A strict-correlation bound on the ground state of four electrons hopping on 7 sites of a honeycomb lattice

A finite lattice model has four spin-½ electrons, at most two per site. Along two unit vectors at 60°, the sites are A (3,0), B (3,1), C (1,2), D (2,2), E (0,3), F (0,4), G (1,4):

     A
      B
   C D
  E
   F G

The softened Coulomb pair energy 120/√(r² + 1) is rounded to w = 85, 60, 54, 42, 38, 33, 32 at squared distances r² = 1, 3, 4, 7, 9, 12, 13. A pair on one site has w = 120. A trap 4r² around D gives the rounded site energies v = A 12, B 4, C 4, D 0, E 12, F 16, G 12. With n_i counting the particles on site i, the Hamiltonian is Ĥ = T + Σ v_i n_i + W, where W is the total repulsion and T hops with amplitude −t = −20 along the bonds AB, BD, CD, CE, EF, FG. E₀ is its lowest eigenvalue.

Bounds are rounded outwards (lower ones down, upper ones up). Gaps come from the printed numbers.

The pair energies are
    A   B   C   D   E   F   G
A 120  85  54  60  38  32  33
B     120  60  85  42  38  42
C         120  85  85  60  54
D             120  60  54  60
E                 120  85  60
F                     120  85
G                         120

Upper bounds. Without hopping, the best configuration (list of occupied sites) is ABEG, with repulsion 85 + 38 + 33 + 42 + 42 + 60 = 300 and site energy 40, so E₀ ≤ 340. A trial vector from diagonalizing 441 states of least |S_z| gives E₀ ≤ 259.44, with ⟨n⟩ = A 0.83, B 0.76, C 0.24, D 0.34, E 0.60, F 0.60, G 0.62 (rounding makes them total 3.99). Gaps are relative to the 80.56 that hopping gains.

Lower bounds. For any potential u, Ĥ = (T + Σ (v_i + u_i) n_i) + (W − Σ u_i n_i). The first part describes free fermions, and is at least the sum of its lowest filled levels, which are rounded down here. The second is classical, and is at least its minimum over the 161 configurations.
1. Take u = 0. The filled levels sum to −2·31.80 − 2·18.11 = −99.82. The classical minimum is 300, at ABEG. So E₀ ≥ 200.18 (gap 74%).
2. Take u = −v, which leaves bare hopping. The filled levels sum to −2·36.96 − 2·28.29 = −130.50. The classical minimum is 300 + 40 = 340, at ABEG. So E₀ ≥ 209.50 (gap 62%).
3. Take the mean field of the trial occupations, Σ_{j≠i} w_ij ⟨n_j⟩ + 60⟨n_i⟩, rounded and shifted: u = (0, 23, 44, 51, 18, 18, 7). The filled levels sum to −2·5.32 − 2·1.90 = −14.44. The classical minimum is 345 − 113 = 232, at ACDF. So E₀ ≥ 217.56 (gap 52%).
4. Maximize over u, which is Kohn–Sham theory with the strictly correlated functional, and round: u = (0, 26, 29, 37, 18, 24, 6). The filled levels sum to −2·6.71 − 2·1.16 = −15.74. The classical minimum is 329 − 79 = 250, at ABCF (tied with ABEG, ADEF and ADEG). So E₀ ≥ 234.26 (gap 31%).

Before u is rounded, mixtures of the free ground states and of the classical minima share one density, A 1.00, B 0.69, C 0.39, D 0.31, E 0.61, F 0.50, G 0.50 (uncertified). The determinant of the filled levels is itself a trial state, with energy at most 276.4. The gap of 25.18 has two sources: the trial vector lies 8.86 above step 4's sum of levels and 16.32 above its classical minimum. Eight of the vector's likeliest configurations are
configuration | repulsion W | Σu | W − Σu above its minimum | probability
ABEG | 85 + 38 + 33 + 42 + 42 + 60 = 300 | 50 | 0 | 0.139
ABEF | 85 + 38 + 32 + 42 + 38 + 85 = 320 | 68 | 2 | 0.088
ADEG | 60 + 38 + 33 + 60 + 60 + 60 = 311 | 61 | 0 | 0.077
ABFG | 85 + 32 + 33 + 38 + 42 + 85 = 315 | 56 | 9 | 0.062
ADEF | 60 + 38 + 32 + 60 + 54 + 85 = 329 | 79 | 0 | 0.049
ABCG | 85 + 54 + 33 + 60 + 42 + 54 = 328 | 61 | 17 | 0.039
ADFG | 60 + 32 + 33 + 54 + 60 + 85 = 324 | 67 | 7 | 0.039
BBEG | 120 + 42 + 42 + 42 + 42 + 60 = 348 | 76 | 22 | 0.037

Changing the hopping, with u optimized anew and each gap relative to that hopping's gain:
t | E₀ ≥, with u = 0 | E₀ ≥, best u | E₀ ≤ | gap
2 | 303.9 | 334.11 | 338.45 | 280%
5 | 290.9 | 320.58 | 331.43 | 127%
15 | 232.0 | 264.05 | 287.00 | 43%
20 | 200.1 | 234.26 | 259.44 | 31%
50 | 5.8 | 48.03 | 76.77 | 11%
200 | −972.2 | −925.07 | −890.83 | 2.8%